Temple's bound with a proved gap for a 12-site piece of the triangular lattice in the Hubbard model

The sites, with one orbital each, lie on a triangular grid:

   1   2
 3   4   5   6       7
           8   9  10
                11  12

The 18 nearest-neighbour bonds are 1–2, 3–4–5–6, 8–9–10–11–12, 1–3, 1–4, 2–4, 2–5, 5–8, 6–8, 6–9, 7–10, 9–11 and 10–12. The Hamiltonian is H = −Σ tᵢⱼhᵢⱼ + U Σ nᵢ↑nᵢ↓, where hᵢⱼ = Σσ (c†ᵢσ cⱼσ + h.c.) hops along a bond. The hopping tᵢⱼ is 0.5 on 11–12, and 1 on the other bonds, with U = 4.

With four electrons and total spin 1, this finite lattice model has 2,145 multiplets, with energies E₀ ≤ E₁ ≤ …. We bound E₀ from both sides, using only products of the Hamiltonian with vectors.

Bounds are rounded outwards: lower ones (including Temple's ρ) down, and upper ones (the mean energies) up. Differences and percentages come from the printed numbers.

Temple's inequality says that a state with mean energy m and variance σ² gives E₀ ≥ m − σ²/(ρ − m), provided that m < ρ ≤ E₁. It follows from ⟨(H − E₀)(H − ρ)⟩ ≥ 0. A Ritz value for E₁ is an upper bound, so it can't serve as ρ. But the repulsion is positive, so no level Eⱼ falls as U grows, and at U = 0 all are known. The one-electron levels are −3.250, −2.720, −1.842, −0.470, −0.168, 0.175, 0.633, 1, 1.245, 1.545, 1.690 and 2.162. Listing their occupations from the lowest up, the free triplets begin:

level | occupations | energy
E₀ | 211 | −11.062
E₁ | 121 | −10.532
E₂ | 2101 | −9.690
E₃ | 112 | −9.654
E₄ | 21001 | −9.388
E₅ | 1201 | −9.160

The free E₁ gives ρ = −10.533, but at U = 4 the best trial state has m = −10.296851, which is above it. So start from E₂ ≥ −9.690 and raise U in steps, with the start and the steps planned from the numerical low spectrum up to the final U. Eⱼ ≥ x means that at most j levels lie below x, so finding i of them in a window under x leaves at most j − i below the window, there and at all larger U. Residuals verify each value to 10⁻⁴ (<0.01 s in all, without the planning).

U | known | eigenvalues found below that | conclusion
4 | E₂ ≥ −9.690 | −9.8026 | E₁ ≥ −9.803

So ρ = −9.803 is valid at U = 4. The trial states are Lanczos vectors grown from the free ground triplet, which has Σ⟨nᵢ↑nᵢ↓⟩ = 0.0232 + 0.0249 + 0.0076 + 0.0487 + 0.0531 + 2×0.0345 + 0.0003 + 0.0286 + 0.0153 + 0.0070 + 0.0011 = 0.2788, and so m ≈ −11.062 + 4×0.2788. The tridiagonal matrix begins with −9.95, −0.34, −3.72, −2.70, −2.96 on its diagonal and 1.79, 1.87, 3.26, 3.33 beside it. Lehmann's bound is Temple's for the vector of the same Krylov space that makes it highest. Widths are shares of the 0.351 that m gains in all.

Lanczos steps | m ≥ E₀ | σ² | ρ − m | Temple | width | Lehmann | width
0 | −9.9463 | 3.217 | 0.1433 | −32.4 | 6397% | −32.4 | 6397%
1 | −10.270 | 0.110 | 0.467 | −10.51 | 68% | −10.50 | 66%
2 | −10.2878 | 0.0299 | 0.4848 | −10.350 | 18% | −10.336 | 14%
3 | −10.2928 | 0.00951 | 0.4898 | −10.313 | 5.8% | −10.307 | 4.0%
4 | −10.2946 | 0.00489 | 0.4916 | −10.3046 | 2.8% | −10.3000 | 1.5%
6 | −10.295939 | 0.00171 | 0.492939 | −10.2995 | 1.0% | −10.2972 | 0.36%
8 | −10.29656 | 0.000982 | 0.49356 | −10.2986 | 0.58% | −10.29690 | 0.097%
10 | −10.296789 | 0.000282 | 0.493789 | −10.29737 | 0.17% | −10.296859 | 0.020%
12 | −10.296841 | 0.000046 | 0.493841 | −10.296935 | 0.027% | −10.296854 | 0.0037%
15 | −10.296851 | 0.0000025 | 0.493851 | −10.296857 | 0.0017% | −10.296853 | 0.00057%

Taking E₀ ≈ −10.296851, after one step the upper bound is off by 0.027 and Temple's by 0.21. The inequality allows the admixed states to sit at ρ, 0.494 above E₀, while their typical excitation energy σ²/(m − E₀) is 0.110/0.027 ≈ 4.1. Temple's last bound is −10.296857, and Lehmann's best gives −10.296853 ≤ E₀ ≤ −10.296851. This triplet is nondegenerate, with the next at least 0.493851 higher.